Solvable potentials from below for a quartic single well

(a) A particle on the line has H = −d²/dx² + V with V = 4x⁴ + x/4 (ħ²/2m = 1). E₀ < E₁ < … are its levels. Bound the first levels from below, each by its own solvable potential, and enclose the spacing E₁ − E₀.
(b) As in (a), with V = 4x⁴ + 4x.

Bounds are rounded outwards (lower ones down, upper ones up). Percentages and bounds on E₁ − E₀ come from the rounded numbers as printed.

(a) By the min–max principle, V ≥ V₀ + C everywhere puts each level at least C above the matching level of V₀. The best V₀ can differ for each n.

Level n = 0. The harmonic potential V₀ = 9x²/4 + 9x/40 has levels eₙ = (3/2)(2n + 1) − 9/1600. Since
  V − V₀ + 3/8 = 4x⁴ − 9x²/4 + x/40 + 3/8 = 4(x² − 3/10)² + (3/20)(x + 1/12)² + 67/4800 ≥ 0
min–max gives E₀ ≥ 2391/1600 − 3/8 = 1791/1600.

Level n = 1. The harmonic potential V₀ = 49x²/9 + 49x/135 has levels eₙ = (7/3)(2n + 1) − 49/8100. Since
  V − V₀ + 2561/1296 = 4x⁴ − 49x²/9 − 61x/540 + 2561/1296 = (x − 5/6)²[4(x + 5/6)² + 61/900] + 13x²/300 ≥ 0
min–max gives E₁ ≥ 56651/8100 − 2561/1296 = 54193/10800.

Level n = 2. The harmonic potential V₀ = 64x²/9 has levels eₙ = (8/3)(2n + 1). Since
  V − V₀ + 7/2 = 4x⁴ − 64x²/9 + x/4 + 7/2 = 4(x² − 9/10)² + (4/45)(x + 45/32)² + 539/6400 ≥ 0
min–max gives E₂ ≥ 40/3 − 7/2 = 59/6.

Upper bounds. The eigenvalues of H on any two-dimensional subspace, its Ritz values, lie above E₀ and E₁ in turn. Take φ = e^(−4x²/3) and the orthogonal χ = xφ. Matrix elements are taken as (g, Hh) = ∫(g′h′ + Vgh). Averaging over the normalized φ², x is Gaussian with mean 0 and variance 3/16, so ⟨x⟩ = 0, ⟨x²⟩ = 3/16, ⟨x³⟩ = 0, ⟨x⁴⟩ = 27/256, ⟨x⁵⟩ = 0 and ⟨x⁶⟩ = 405/4096. Then
  (φ, Hφ) = ⟨4x⁴ + 64x²/9 + x/4⟩ = 27/64 + 4/3 = 337/192
  (φ, Hχ) = ⟨4x⁵ + 64x³/9 + x²/4 − 8x/3⟩ = 3/64
  (χ, Hχ) = ⟨4x⁶ + 64x⁴/9 + x³/4 − 16x²/3 + 1⟩ = 405/1024 + 3/4 − 1 + 1 = 1173/1024
  ‖χ‖² = ⟨x²⟩ = 3/16
The Ritz values solve (E − 337/192)(E − 391/64) = 3/256, so E₀ ≤ 755/192 − √((209/96)² + 3/256) < 1.76 and E₁ ≤ 755/192 + √((209/96)² + 3/256) < 6.12.

So 1.11 ≤ E₀ ≤ 1.76 and 5.01 ≤ E₁ ≤ 6.12, which gives 3.25 ≤ E₁ − E₀ ≤ 5.01. Numerically (not certified) the levels are 1.680, 6.031 and 11.835, so the lower bounds 1.11, 5.01 and 9.83 miss by 13%, 23% and 46% of the first spacing.

(b) Level n = 0. The harmonic potential V₀ = 4x² + 4x has levels eₙ = 2(2n + 1) − 1. Since
  V − V₀ + 1 = 4x⁴ − 4x² + 1 = 4(x² − 1/2)² ≥ 0
min–max gives E₀ ≥ 1 − 1 = 0.

Level n = 1. The harmonic potential V₀ = 49x²/9 + 98x/27 has levels eₙ = (7/3)(2n + 1) − 49/81. Since
  V − V₀ + 7/3 = 4x⁴ − 49x²/9 + 10x/27 + 7/3 = 4(x² − 3/4)² + (5/9)(x + 1/3)² + 7/324 ≥ 0
min–max gives E₁ ≥ 518/81 − 7/3 = 329/81.

Level n = 2. The harmonic potential V₀ = 196x²/25 + 98x/25 has levels eₙ = (14/5)(2n + 1) − 49/100. Since
  V − V₀ + 101/25 = 4x⁴ − 196x²/25 + 2x/25 + 101/25 = (x + 1)²[4(x − 1)² + 1/25] + 3x²/25 ≥ 0
min–max gives E₂ ≥ 1351/100 − 101/25 = 947/100.

Upper bounds. Take φ = e^(−3(x + 1/4)²/2) and the orthogonal χ = (x + 1/4)φ. Averaging over the normalized φ², x is Gaussian with mean −1/4 and variance 1/6, so ⟨x⟩ = −1/4, ⟨x²⟩ = 11/48, ⟨x³⟩ = −9/64, ⟨x⁴⟩ = 115/768, ⟨x⁵⟩ = −403/3072 and ⟨x⁶⟩ = 5809/36864. Then
  (φ, Hφ) = ⟨4x⁴ + 9x² + 17x/2 + 9/16⟩ = 115/192 + 33/16 − 17/8 + 9/16 = 211/192
  (φ, Hχ) = ⟨4x⁵ + x⁴ + 9x³ + 43x²/4 − 5x/16 − 39/64⟩ = −403/768 + 115/768 − 81/64 + 473/192 + 5/64 − 39/64 = 7/24
  (χ, Hχ) = ⟨4x⁶ + 2x⁵ + 37x⁴/4 + 13x³ − 5x²/8 − 35x/16 + 169/256⟩ = 5809/9216 − 403/1536 + 4255/3072 − 117/64 − 55/384 + 35/64 + 169/256 = 1139/1152
  ‖χ‖² = ⟨x² + x/2 + 1/16⟩ = 11/48 − 1/8 + 1/16 = 1/6
The Ritz values solve (E − 211/192)(E − 1139/192) = 49/96, so E₀ ≤ 225/64 − √((29/12)² + 49/96) < 1.00 and E₁ ≤ 225/64 + √((29/12)² + 49/96) < 6.04.

So 0.00 ≤ E₀ ≤ 1.00 and 4.06 ≤ E₁ ≤ 6.04, which gives 3.06 ≤ E₁ − E₀ ≤ 6.04. Numerically (not certified) the levels are 0.892, 5.888 and 11.704, so the lower bounds 0.00, 4.06 and 9.47 miss by 18%, 37% and 45% of the first spacing.